Foreseeing from small pieces where a 2-RDM bound needs help: 8 electrons in 8 orbitals of germene with its H3–C–Ge–H5 dihedral at 0°

Germene (CH₄Ge, SMILES C=[GeH2]), turned about its C–Ge bond so that the dihedral H3–C–Ge–H5 is 0° (from 32°). Bond lengths in Å: C–Ge 1.80; C–H3 1.08; Ge–H6 1.50. We keep 8 electrons in 8 localized RHF/def2-SVP orbitals, and freeze the other 34. Filled in the mean field: 1 = σ(C–Ge), 2 = σ(C–H3), 3 = σ(Ge–H6), 4 = π(C–Ge). Empty: 5 = π*(C–Ge), 6 = σ*(Ge–H6), 7 = σ*(C–Ge), 8 = σ*(C–H3).

H = Σ h_pq E_pq + ½ Σ (pq|rs)(E_pq E_rs − δ_qr E_ps), where E_pq = a_p†a_q + b_p†b_q, and a and b annihilate up and down electrons. Our bounds are for this finite model, defined by these rounded integrals, with h_pq = h_qp, (pq|rs) = (qp|rs) = (rs|pq) and all others zero. Repulsion integrals under 15 were replaced by their mean field. All energies are in millihartree.
h11 = −3332, h22 = −3158, h33 = −2484, h44 = −2610, h55 = −2411, h66 = −1934, h77 = −2408, h88 = −2290, h12 = −155, h13 = −77, h15 = 43, h16 = 2, h17 = −296, h18 = −61, h23 = 19, h24 = −18, h26 = −9, h27 = −40, h28 = −350, h34 = 2, h35 = 16, h36 = −116, h37 = 151, h45 = −341, h47 = −22, h56 = −27, h57 = 81, h58 = 13, h67 = 86, h68 = 44, h78 = −51
(11|11) = 601, (11|22) = 387, (11|33) = 265, (11|44) = 411, (11|55) = 385, (11|66) = 292, (11|77) = 490, (11|88) = 396, (22|22) = 696, (22|33) = 168, (22|44) = 354, (22|55) = 340, (22|66) = 196, (22|77) = 360, (22|88) = 638, (33|33) = 570, (33|44) = 237, (33|55) = 268, (33|66) = 491, (33|77) = 276, (33|88) = 169, (44|44) = 371, (44|55) = 354, (44|66) = 255, (44|77) = 367, (44|88) = 352, (55|55) = 364, (55|66) = 279, (55|77) = 365, (55|88) = 338, (66|66) = 465, (66|77) = 293, (66|88) = 195, (77|77) = 445, (77|88) = 368, (88|88) = 640
(12|12) = 16, (14|14) = 54, (15|15) = 21, (16|16) = 16, (17|17) = 103, (18|18) = 21, (24|24) = 20, (25|25) = 20, (28|28) = 151, (35|35) = 16, (36|36) = 115, (37|37) = 15, (45|45) = 110, (47|47) = 21, (56|56) = 16, (57|57) = 29, (58|58) = 15, (67|67) = 19, (78|78) = 17
(11|12) = 15, (11|15) = −18, (11|16) = −23, (11|17) = 81, (11|27) = 20, (11|28) = 89, (11|36) = 43, (11|37) = −35, (11|45) = 69, (11|47) = 19, (11|57) = −17, (11|67) = −29, (22|12) = 20, (22|16) = −28, (22|17) = 97, (22|18) = 30, (22|26) = 41, (22|36) = 22, (22|37) = −21, (22|45) = 131, (22|56) = −17, (22|57) = −28, (33|16) = 39, (33|17) = −36, (33|26) = −16, (33|28) = 21, (33|35) = −16, (33|36) = −80, (33|45) = −51, (33|57) = 19, (44|17) = 47, (44|28) = 65, (44|36) = 32, (44|37) = −20, (44|45) = 62, (44|57) = −15, (55|17) = 39, (55|28) = 68, (55|36) = 35, (55|45) = 41, (66|16) = 28, (66|17) = −32, (66|28) = 23, (66|36) = −70, (66|45) = −43, (77|16) = −17, (77|17) = 67, (77|28) = 83, (77|36) = 38, (77|37) = −22, (77|45) = 51, (77|57) = −15, (77|67) = −17, (88|14) = 17, (88|16) = −27, (88|17) = 106, (88|18) = 22, (88|26) = 36, (88|36) = 22, (88|37) = −22, (88|45) = 130, (88|56) = −17, (88|57) = −28, (88|67) = −16
(14|17) = 17, (14|25) = 15, (14|45) = 25, (14|57) = 28, (15|47) = 16, (16|17) = −17, (16|45) = −16, (17|28) = 43, (17|45) = 76, (17|57) = −16, (18|78) = 16, (24|25) = 19, (25|58) = 15, (28|45) = 41, (28|68) = 15, (45|56) = −15

We want to raise a lower bound on the energy E of the lowest singlet. In a large molecule, trying every condition would be too slow. Can small pieces of it, as in the method of increments, tell us which to add? The variational 2-RDM (two-electron reduced density matrix) lower bound, or bootstrap, is a semidefinite program. Its unknowns are the one- and two-body moments (expectation values), and it minimizes ⟨H⟩ under conditions that the true state meets. The moments that it finds, the minimizer, need not be those of any state. They can be taken real, and averaged over spin rotations. We start with the sum rules ⟨N⟩ = 8, ⟨E_pq N⟩ = 8⟨E_pq⟩ and ⟨S²⟩ = 0, and with ⟨O†O⟩ ≥ 0 for every O that removes two electrons (the P condition), adds two (Q) or moves one (G). At each step we try several further conditions, and keep the cheapest that gains at least three quarters as much as the best.

For orbital 1, say, α1 = a1†a1, β1 = b1†b1, α1′ = 1 − α1, n1 = E11, m1 = 2 − n1, S1 is its spin, and z1, s1 and d1 project on zero, single and double occupation. A configuration lists the number of electrons in each orbital. The upper bound comes from a trial state, here the lowest singlet eigenvector, at −13900.073. Its main configurations, with their weights rounded down, are 22220000 90.8%, 22202000 5.4%, 12211010 0.88%, 22020200 0.77%, 20220002 0.64%, 02220020 0.35%. Numbers are computed in floating point unless they are called proved. Proved bounds are rounded outwards. Unproved energies and gains can be off by 1 in their last digit, as we round them so that they add up. Working uses the printed numbers, an expectation value given without working uses the unrounded moments, and a 0 may be a small number rounded.

We group each empty orbital with the filled one with which it has the largest exchange integral (pq|pq), which gives {1,7}, {2,8}, {3,6} and {4,5}. A piece is a few of these groups, with the other orbitals frozen at their mean-field occupations. P, Q and G are exact for two electrons or two holes, so the error starts with pairs of groups. We compare them with the lowest singlet of each such piece that has two to four empty orbitals.
piece | filled orbitals | largest integral that excites both | gap
{1,2,7,8} | σ(C–Ge) and σ(C–H3) | (17|28) = 43 | 0.391
{1,3,6,7} | σ(C–Ge) and σ(Ge–H6) | none | 0.136
{1,4,5,7} | σ(C–Ge) and π(C–Ge) | (17|45) = 76 | 1.374
{2,3,6,8} | σ(C–H3) and σ(Ge–H6) | none | 0.040
{2,4,5,8} | σ(C–H3) and π(C–Ge) | (28|45) = 41 | 0.796
{3,4,5,6} | σ(Ge–H6) and π(C–Ge) | none | 0.226
If these errors simply added, the whole bound's would be 2.963.

Step 1. P, Q and G give −13907.547, which leaves a gap of 7.474. We show a few of the moments, rounded, in units of 10⁻⁴. We mostly pick ones that differ a lot from the trial state's, or that a test below depends on.
moment | meaning | trial state | minimizer
z3 | σ(Ge–H6) empty | 88 | 108
m3m4 | holes in σ(Ge–H6) times holes in π(C–Ge) | 26 | 323
m3n5 | holes in σ(Ge–H6) times electrons in π*(C–Ge) | 34 | 301
m3n6 | holes in σ(Ge–H6) times electrons in σ*(Ge–H6) | 343 | 425
E54² | a pair from π(C–Ge) to π*(C–Ge) | −4548 | −4770
E71² | a pair from σ(C–Ge) to σ*(C–Ge) | −1262 | −1504
E73n5 | an electron from σ(Ge–H6) to σ*(C–Ge), times electrons in π*(C–Ge) | −84 | −486
Against the trial state, the minimizer changes the terms of H that move no electrons by +12.55. Among the others, it saves most on moving a pair from σ(C–Ge) to σ*(C–Ge) (−2.49), then a pair from π(C–Ge) to π*(C–Ge) (−2.43), then a pair from σ(Ge–H6) to σ*(Ge–H6) (−1.85).
With K = n5 + n6 + n7 + n8 electrons excited, ⟨K(K − 1)⟩/⟨K⟩ would be 1 for double excitations alone. It is 1.09 in the trial state and 2.11 in the minimizer, whose excitations come in larger bunches.

To find the numbered tests, we scan thousands of simple inequalities at the minimizer, and pick a few that it breaks, favouring short ones with a large estimated gain.

(1) An odd number of electrons in σ(Ge–H6), π*(C–Ge) and σ*(Ge–H6) leaves a net spin. With Y = m3 − n5 − n6 + 1 and T = S3 − S5 − S6, Y + 2Tz is odd, so its square is at least 1, and averaging over rotations gives 3Y² + 4T² ≥ 3.
⟨Y²⟩ = ⟨1 + 3 m3 − n5 − n6 + 2 z3 + 2 d5 + 2 d6 − 2 m3n5 − 2 m3n6 + 2 n5n6⟩ = 10000 + 3(223) − 1441 − 243 + 2(108) + 2(643) + 2(106) − 2(301) − 2(425) + 2(236) = 9719
⟨T²⟩ = ⟨¾ s3 + ¾ s5 + ¾ s6 − 2 S3·S5 − 2 S3·S6 + 2 S5·S6⟩ = ¾(7) + ¾(155) + ¾(31) − 2(1) − 2(1) + 2(−16) ≈ 109
⟨3Y² + 4T² − 3⟩ = 3(9719) + 4(109) − 30000 = −407, which is impossible. The trial state gives 69.

Erdahl's T2 condition is ⟨O†O + OO†⟩ ≥ 0 for any sum O of products of a creator followed by two annihilators. The three-body terms cancel.
(2) This tests the amplitude for moving an electron from σ(Ge–H6) to σ*(C–Ge) with the T2 operators u = b3†a3a5, v = b3†a3a4 and w = b7†a3a5, writing (u,v) for ⟨u†v + vu†⟩.
(u,u) = ⟨α3β3′α5 + α3′β3α5′⟩ = ⟨½ m3 − z3 + ⅔ S3·S5⟩ = ½(223) − 108 + ⅔(1) ≈ 4.2
(v,v) = ⟨α3β3′α4 + α3′β3α4′⟩ = ⟨½ m3 − z3 + ⅔ S3·S4⟩ = ½(223) − 108 + ⅔(−5) ≈ 0.2
(w,w) = ⟨α3α5β7′ + α3′α5′β7⟩ = ⟨½ n5 − ¼ m3n5 + ¼ m3n7 − ¼ n5n7 + ⅓ S3·S5 + ⅓ S3·S7 + ⅓ S5·S7⟩ = ½(1441) − ¼(301) + ¼(245) − ¼(248) + ⅓(1) + ⅓(−2) + ⅓(−69) ≈ 621
(u,v) = ⟨−a5†a4α3′ + a5†a4β3′⟩ = ⟨⅙ E54m3 − ⅓ E53E34⟩ = ⅙(−2) − ⅓(17) = −6
(u,w) = ⟨b7†b3α3′ − b7†b3α5⟩ = ⟨½ E73m3 − ⅓ E73n5 − ⅙ E53E75⟩ = ½(2) − ⅓(−486) − ⅙(213) = 127.5
(v,w) = ⟨−a4†b7†b3a5⟩ = ⟨−⅙ E43E75 − ⅓ E73E45⟩ = −⅙(60) − ⅓(−59) ≈ 9.7
For O = 6u + 2v − w, (O,O) = 36(4.2) + 4(0.2) + 621 + 24(−6) − 12(127.5) − 4(9.7) ≈ −940, which is impossible. The trial state gives 385.

T1 is like T2, but for products of three annihilators. Braces limit O to some orbitals. Doublet or quartet limits O to that spin. We can ask that a few orbitals have a positive reduced density matrix, with only the electron numbers and spins that the other orbitals can complete. Its higher moments are new unknowns, shared with any other condition on those orbitals.
A condition's cost is its number of Lagrange multipliers: one for an equation or inequality, and r(r + 1)/2 for each spin block with r rows, which makes 6304 for P, Q and G. Its gain is the rise in the bound when we add it and solve again. Its gain in its piece is defined in the same way, for the piece made of its own orbitals, with the conditions kept so far that lie there.
condition | cost | gain in its piece | gain
T1 on {1,3,6,7} | 220 | 0.135 | 0.188
T1 on {1,4,5,7} | 220 | 1.074 | 0.469
quartet T2 on {2,3,6,8} | 300 | 0.024 | 0.121
density matrix of {1,2,7,8} | 945 | 0.391 | 0.925
density matrix of {2,4,5,8} | 945 | 0.796 | 0.904
density matrix of {3,4,5,6} | 945 | 0.226 | 0.804
We keep the density matrix of {1,2,7,8}, and the gap falls to 6.549.

Step 2.
moment | meaning | trial state | minimizer
d7 | σ*(C–Ge) doubly occupied | 46 | 73
m3m4 | holes in σ(Ge–H6) times holes in π(C–Ge) | 26 | 304
m3n5 | holes in σ(Ge–H6) times electrons in π*(C–Ge) | 34 | 294
S4·S7 | spin correlation of π(C–Ge) and σ*(C–Ge) | 22 | 39
E54² | a pair from π(C–Ge) to π*(C–Ge) | −4548 | −4798
⟨K(K − 1)⟩/⟨K⟩ is 2.02, against 1.09 in the trial state.

The negative eigenvalues of the whole T1 matrix, over spin orbitals, add up to −3600 in those units, with most weight on products of the orbitals 356 (6%), 157 (4%), 147 (4%) and 357 (4%). Those of T2 add up to −17112, led by 5†45 (2%), 4†45 (2%), 4†35 (2%) and 5†48 (2%).

(3) The spin of σ*(C–Ge) can't pair fully with σ(C–Ge) and π*(C–Ge) at once. They have spin j ≤ 1, and its product with a spin ½ is at least −(j + 1)/2. So S7·(S1 + S5) ≥ −s7.
⟨s7 + S1·S7 + S5·S7⟩ = 107 + (−56) + (−63) = −12, which is impossible. The trial state gives 11.1.

(4) The spin of π(C–Ge) can couple to σ*(C–Ge) only while that holds one electron, and S4·S7 is −¾ in a singlet and ¼ in a triplet. So S4·S7 ≤ ¼ s7.
⟨¼ s7 − S4·S7⟩ = ¼(107) − 39 = −12.25, which is impossible. The trial state gives 6.3.

condition | cost | gain in its piece | gain
quartet T2 on {1,2,7,8} | 300 | 0.000 | 0.000
quartet T2 on {2,3,6,8} | 300 | 0.024 | 0.123
quartet T2 on {2,4,5,8} | 300 | 0.746 | 0.337
quartet T2 on {3,4,5,6} | 300 | 0.219 | 0.337
density matrix of {1,3,6,7} | 945 | 0.136 | 1.103
density matrix of {1,4,5,7} | 945 | 1.374 | 0.790
density matrix of {2,4,5,8} | 945 | 0.796 | 0.642
T1 on {1,3,4,5,6,7} | 2695 | 3.165 | 2.754
We keep T1 on {1,3,4,5,6,7}, and the gap falls to 3.795.

Step 3.
moment | meaning | trial state | minimizer
m2n6 | holes in σ(C–H3) times electrons in σ*(Ge–H6) | 4 | 215
m2n8 | holes in σ(C–H3) times electrons in σ*(C–H3) | 311 | 361
m4n8 | holes in π(C–Ge) times electrons in σ*(C–H3) | 40 | 270
E71² | a pair from σ(C–Ge) to σ*(C–Ge) | −1262 | −1369
E82² | a pair from σ(C–H3) to σ*(C–H3) | −1674 | −1747
⟨K(K − 1)⟩/⟨K⟩ is 1.72, against 1.09 in the trial state.

(5) This tests the amplitude for moving an electron from σ(C–H3) to σ*(Ge–H6) with the T1 operators u = a2b2a8, v = a2b6a8 and w = a4b4a8.
(u,u) = ⟨α2β2α8 + α2′β2′α8′⟩ = ⟨½ n8 + z2 − ½ m2n8⟩ = ½(204) + 86 − ½(361) = 7.5
(v,v) = ⟨α2β6α8 + α2′β6′α8′⟩ = ⟨½ m2 − ¼ m2n6 − ¼ m2n8 + ¼ n6n8 − ⅓ S2·S6 + ⅓ S2·S8 − ⅓ S6·S8⟩ = ½(213) − ¼(215) − ¼(361) + ¼(203) − ⅓(−3) + ⅓(−21) − ⅓(1) ≈ 6.9
(w,w) = ⟨α4β4α8 + α4′β4′α8′⟩ = ⟨½ n8 + z4 − ½ m4n8⟩ = ½(204) + 612 − ½(270) = 579
(u,v) = ⟨−b6†b2α2′ + b6†b2α8⟩ = ⟨−½ E62m2 + ⅓ E62n8 + ⅙ E82E68⟩ = −½(5) + ⅓(−29) + ⅙(−2) = −12.5
(u,w) = ⟨a4†b4†b2a2⟩ = ⟨½ E42²⟩ = ½(108) = 54
(v,w) = ⟨a2†b6†b4a4⟩ = ⟨½ E24E64⟩ = ½(9) = 4.5
For O = 11u + 9v − w, (O,O) = 121(7.5) + 81(6.9) + 579 + 198(−12.5) − 22(54) − 18(4.5) ≈ −1699, which is impossible. The trial state gives 674.

T2′ extends T2 by letting each of its two squares add its own single annihilators, on any of the same orbitals, to O.
From here on, if no candidate gains much, we also try T2′ on one or two pieces of three groups, which we pick by an estimate on the whole molecule.
condition | cost | gain in its piece | gain
T1 on {1,4,5,7} | 220 | 1.074 | 0.000
T1 on {3,4,5,6} | 220 | 0.219 | 0.000
quartet T2 on {2,3,6,8} | 300 | 0.024 | 0.086
density matrix of {1,3,6,7} | 945 | 0.136 | 0.242
T2′ on {1,3,6,7} | 2928 | 0.136 | 0.063
T2′ on {2,4,5,8} | 2928 | 0.796 | 0.375
quartet T2 on {1,2,4,5,7,8} | 4095 | 1.622 | 0.613
quartet T2 on {1,3,4,5,6,7} | 4095 | 0.137 | 0.224
We keep quartet T2 on {1,2,4,5,7,8}, and the gap falls to 3.182.

Step 4.
moment | meaning | trial state | minimizer
m2m3 | holes in σ(C–H3) times holes in σ(Ge–H6) | 3 | 202
m2n6 | holes in σ(C–H3) times electrons in σ*(Ge–H6) | 4 | 210
m2n8 | holes in σ(C–H3) times electrons in σ*(C–H3) | 311 | 343
E54² | a pair from π(C–Ge) to π*(C–Ge) | −4548 | −4635
E71² | a pair from σ(C–Ge) to σ*(C–Ge) | −1262 | −1356
Against the trial state, the minimizer changes the terms of H that move no electrons by +7.24. Among the others, it saves most on moving a pair from σ(C–Ge) to σ*(C–Ge) (−0.96), then a pair from π(C–Ge) to π*(C–Ge) (−0.95), then a pair from σ(Ge–H6) to σ*(Ge–H6) (−0.92).
⟨K(K − 1)⟩/⟨K⟩ is 1.56, against 1.09 in the trial state.

The negative eigenvalues of T1 add up to −1062, led by 236 (8%), 268 (5%), 368 (5%) and 226 (4%). Those of T2 add up to −5368, led by 8†26 (3%), 3†26 (2%), 8†28 (2%) and 6†36 (2%).

(6) This tests the amplitude for moving an electron from σ(C–H3) to σ*(Ge–H6) with the T1 operators u = a2b6a8, v = a2b2a8 and w = a3b6a8.
(u,u) = ⟨α2β6α8 + α2′β6′α8′⟩ = ⟨½ m2 − ¼ m2n6 − ¼ m2n8 + ¼ n6n8 − ⅓ S2·S6 + ⅓ S2·S8 − ⅓ S6·S8⟩ = ½(203) − ¼(210) − ¼(343) + ¼(193) − ⅓(−1) + ⅓(−20) − ⅓(−1) = 5.5
(v,v) = ⟨α2β2α8 + α2′β2′α8′⟩ = ⟨½ n8 + z2 − ½ m2n8⟩ = ½(194) + 81 − ½(343) = 6.5
(w,w) = ⟨α3β6α8 + α3′β6′α8′⟩ = ⟨½ m3 − ¼ m3n6 − ¼ m3n8 + ¼ n6n8 − ⅓ S3·S6 + ⅓ S3·S8 − ⅓ S6·S8⟩ = ½(205) − ¼(378) − ¼(182) + ¼(193) − ⅓(0) + ⅓(0) − ⅓(−1) ≈ 11.1
(u,v) = ⟨−b6†b2α2′ + b6†b2α8⟩ = ⟨−½ E62m2 + ⅓ E62n8 + ⅙ E82E68⟩ = −½(5) + ⅓(−26) + ⅙(−2) = −11.5
(u,w) = ⟨−a3†a2 + a3†a2β6 + a3†a2α8⟩ = ⟨−½ E32 + ⅓ E32n6 + ⅙ E32n8 + ⅙ E62E36 − ⅙ E82E38⟩ = −½(−27) + ⅓(−1) + ⅙(−3) + ⅙(2) − ⅙(6) = 12
(v,w) = ⟨a3†b6†b2a2⟩ = ⟨½ E32E62⟩ = ½(−2) = −1
For O = 4u + 3v − 2w, (O,O) = 16(5.5) + 9(6.5) + 4(11.1) + 24(−11.5) − 16(12) − 12(−1) ≈ −265, which is impossible. The trial state gives 68.

condition | cost | gain in its piece | gain
T1 on {2,4,5,8} | 220 | 0.746 | 0.029
quartet T2 on {1,3,6,7} | 300 | 0.135 | 0.000
quartet T2 on {2,3,6,8} | 300 | 0.024 | 0.106
density matrix of {1,4,5,7} | 945 | 1.374 | 0.071
density matrix of {3,4,5,6} | 945 | 0.226 | 0.131
T2′ on {2,4,5,8} | 2928 | 0.796 | 0.018
T2′ on {1,2,3,6,7,8} | 30201 | 0.587 | 0.556
T2′ on {2,3,4,5,6,8} | 30201 | 1.508 | 0.469
The last addition has cut the gain of T2′ on {2,4,5,8} from 0.375 to 0.018. We keep T2′ on {1,2,3,6,7,8}, and the gap falls to 2.626.

Step 5.
moment | meaning | trial state | minimizer
m3m4 | holes in σ(Ge–H6) times holes in π(C–Ge) | 26 | 126
m3n5 | holes in σ(Ge–H6) times electrons in π*(C–Ge) | 34 | 141
n5n6 | electrons in π*(C–Ge) times electrons in σ*(Ge–H6) | 39 | 139
E54² | a pair from π(C–Ge) to π*(C–Ge) | −4548 | −4639
E71² | a pair from σ(C–Ge) to σ*(C–Ge) | −1262 | −1353
⟨K(K − 1)⟩/⟨K⟩ is 1.34, against 1.09 in the trial state.

condition | cost | gain in its piece | gain
quartet T2 on {1,2,7,8} | 300 | 0.000 | 0.000
quartet T2 on {1,3,6,7} | 300 | 0.135 | 0.000
density matrix of {1,4,5,7} | 945 | 1.374 | 0.073
density matrix of {3,4,5,6} | 945 | 0.226 | 0.096
T1 on {1,2,4,5,7,8} | 2695 | 0.112 | 0.133
T1 on {2,3,4,5,6,8} | 2695 | 1.288 | 0.064
T2′ on {2,3,6,8} | 2928 | 0.040 | 0.000
T2′ on {2,4,5,8} | 2928 | 0.796 | 0.031
T2′ on {1,3,4,5,6,7} | 30201 | 1.124 | 0.833
T2′ on {2,3,4,5,6,8} | 30201 | 1.508 | 0.124
We keep T2′ on {1,3,4,5,6,7}, and the gap falls to 1.793.

At two of the five steps, a condition with the largest gain in its piece also gained most in the whole. These five additions cost 68137. Leaving out each addition in turn would lose 0.054, 0.002, 0.553, 0.346 and 0.833. For comparison, P, Q and G would leave 2.324 with all of T1 at a cost of 15792, or 0.202 with all of T2′ at a cost of 164856.

For the conditions that we kept, the Lagrange multipliers write H as a constant plus terms with nonnegative expectation values (a sum-of-squares certificate, too long to print). Rounding them and the trial state, checking in exact arithmetic and rounding the result outwards proves −13901.866 ≤ E ≤ −13900.072.
Evaluating the certificate in the trial state shows where the remaining gap is, rounded so as to add up: 0.056 in P, 0.133 in Q, 0.501 in G, 0.079 in the density matrix of {1,2,7,8}, 0.011 in T1 on {1,3,4,5,6,7}, 0.335 in quartet T2 on {1,2,4,5,7,8}, 0.172 in T2′ on {1,2,3,6,7,8} and 0.506 in T2′ on {1,3,4,5,6,7}.